Lowest level of a polyomino of 19 squares with free, attractive and repulsive walls

· · A · · · B
· C D E F G H
I J K L M N O
P Q R · · · ·
S · · · · · ·

In the union of these 19 unit squares, a particle has the energy ∫|∇ψ|² + ∮αψ², so that ∂ψ/∂n + αψ = 0 on the boundary. Here α = 1 along the bottom of S, the left of C and the top of A; α = −1 along the top of I, the right of R and the top of EFG; and α = 0 (free, or Neumann) on every other wall. Bound the lowest eigenvalue λ, in the continuum, and decide its sign. How does λ respond to a change of one wall?

Bounds are rounded outwards (lower ones down, upper ones up). Gaps come from the printed numbers.

A constant ψ gives λ ≤ (1×3 − 1×5)/19 = −2/19. Along a straight run of squares, the energy per unit probability is at least the lowest level of an interval with the same length and end coefficients.

direction | runs | length | α at the ends | level ≥
along x | A, B, S | 1 | 0, 0 | 0
along x | CDEFGH | 6 | 0, 1 | 0.050
along x | IJKLMNO | 7 | 0, 0 | 0
along x | PQR | 3 | −1, 0 | −1.010
along y | ADKR | 4 | 0, 1 | 0.099
along y | BHO, CJQ | 3 | 0, 0 | 0
along y | EL, FM, GN | 2 | −1, 0 | −1.067
along y | IPS | 3 | −1, 1 | −1

No square's two runs are cheaper than P's, so slicing gives λ ≥ −2.01.

From above, try a piecewise bilinear ψ with these corner values:

 ·  ·  2  2  ·  ·  5  5
 ·  1  3  6 17 18  8  5
 4  2  3  5  7  7  6  5
 2  2  3  5  5  5  5  5
 1  1  3  8  ·  ·  ·  ·
 1  0  ·  ·  ·  ·  ·  ·

Summed over A to S, ∫|∇ψ|² = (60 + 36 + 16 + 40 + 516 + 664 + 516 + 34 + 16 + 6 + 24 + 16 + 24 + 16 + 4 + 6 + 16 + 96 + 4)/6 = 1055/3 and ∫ψ² = (408 + 1206 + 190 + 670 + 2994 + 5734 + 3660 + 1312 + 232 + 228 + 588 + 1096 + 1308 + 1198 + 994 + 84 + 190 + 858 + 22)/36 = 5743/9. The integral of ψ² is 2035/3 where α = −1 and 20/3 where α = 1. So λ ≤ −2880/5743 ≤ −0.5014.

Hersch's method gives each shared edge its own number p, and adds p∫ψ² over that edge to the energy on one side and −p∫ψ² on the other, which changes nothing in total. Each square then separates into intervals with these Robin coefficients at their ends (α at walls), and λ is at least the lowest square's level. The table gives each interval's two coefficients and its ground state, with rounded constants and coordinates measured within the square, and adds up the exact levels, each rounded down.

square | x ends: ground state | y ends: ground state | level ≥
A | (0, 0): 1 | (−0.85, 1): sinh(0.817(1−y) + 1.1) | −0.668
B | (0, 0): 1 | (−0.55, 0): cosh(0.817(1−y)) | −0.668
C | (1, −0.43): sin(0.343x + 0.33) | (−0.62, 0): cosh(0.879(1−y)) | 0.117 − 0.772 = −0.655
D | (0.43, −1.2): cosh(1.29x + 0.35) | (0.32, 0.85): cos(1.01y − 0.31) | −1.675 + 1.016 = −0.659
E | (1.2, −0.24): sin(0.710x + 0.53) | (0.53, −1): cosh(1.08y + 0.54) | 0.504 − 1.171 = −0.667
F | (0.24, 0.2): cos(0.651x − 0.35) | (0.74, −1): cosh(1.04y + 0.89) | 0.423 − 1.089 = −0.666
G | (−0.2, 1.02): cos(0.693x + 0.28) | (0.59, −1): cosh(1.07y + 0.62) | 0.480 − 1.146 = −0.666
H | (−1.02, 0): cosh(1.22(1−x)) | (0.34, 0.55): cos(0.905y − 0.36) | −1.480 + 0.819 = −0.661
I | (0, 0.59): cos(0.700x) | (0.56, −1): cosh(1.08y + 0.58) | 0.490 − 1.159 = −0.669
J | (−0.59, −0.64): cosh(1.17x − 0.56) | (0.18, 0.62): cos(0.844y − 0.21) | −1.368 + 0.712 = −0.656
K | (0.64, −0.17): cos(0.558x − 0.85) | (−0.56, −0.32): cosh(0.984(1−y) − 0.34) | 0.311 − 0.968 = −0.657
L | (0.17, −0.16): sinh(0.131x + 1.0) | (0, −0.53): cosh(0.799y) | −0.018 − 0.639 = −0.657
M | (0.16, 0.15): cos(0.550x − 0.28) | (0, −0.74): cosh(0.982y) | 0.302 − 0.964 = −0.662
N | (−0.15, 0.25): cos(0.246x + 0.55) | (0, −0.59): cosh(0.852y) | 0.060 − 0.727 = −0.667
O | (−0.25, 0): cosh(0.522(1−x)) | (0, −0.34): cosh(0.618y) | −0.273 − 0.383 = −0.656
P | (0, −0.42): cosh(0.697x) | (0.85, −0.56): sinh(0.412y + 0.53) | −0.486 − 0.170 = −0.656
Q | (0.42, −0.61): cosh(0.689x + 0.71) | (0, −0.18): cosh(0.437y) | −0.476 − 0.192 = −0.668
R | (0.61, −1): cosh(1.07x + 0.65) | (0, 0.56): cos(0.685y) | −1.138 + 0.469 = −0.669
S | (0, 0): 1 | (1, −0.85): sinh(0.817y + 1.1) | −0.668

Hence λ ≥ −0.669, set by I and R. Subdividing tightens this. Each row below uses the optimal p on its grid for the lower bound, and Rayleigh–Ritz with piecewise biquadratic functions for the upper one. The best trial state's kinetic energy is 0.761. Graded parts grow as 1:3:5:… from both ends.

parts per side | numbers p | functions | lower | upper | gap/kinetic energy | time
1 | 25 | 103 | −0.664 | −0.606 | 7.6% | 7 ms
2 equal | 126 | 357 | −0.639 | −0.614 | 3.3% | 20 ms
4 graded | 556 | 1321 | −0.6247 | −0.6178 | 0.91% | 50 ms
8 graded | 2328 | 5073 | −0.6204 | −0.6185 | 0.25% | 0.2 s
16 graded | 9520 | 19873 | −0.61912 | −0.61865 | 0.062% | 0.9 s

The attraction pulls λ below zero, which the constant trial state is the first to prove.

With a single wall changed, the same two methods give these enclosures of λ, for seven of the 16 walls.

wall | α | lower | upper
left of C | 1 → 0 | −0.6259 | −0.6250
bottom of S | 1 → 0 | −0.6203 | −0.6194
top of A | 1 → 0 | −0.6273 | −0.6264
right of R | −1 → 0 | −0.5987 | −0.5979
top of I | −1 → 0 | −0.6131 | −0.6122
top of EFG | −1 → 0 | −0.3512 | −0.3493
top of C | 0 → ∞ | −0.6068 | −0.6052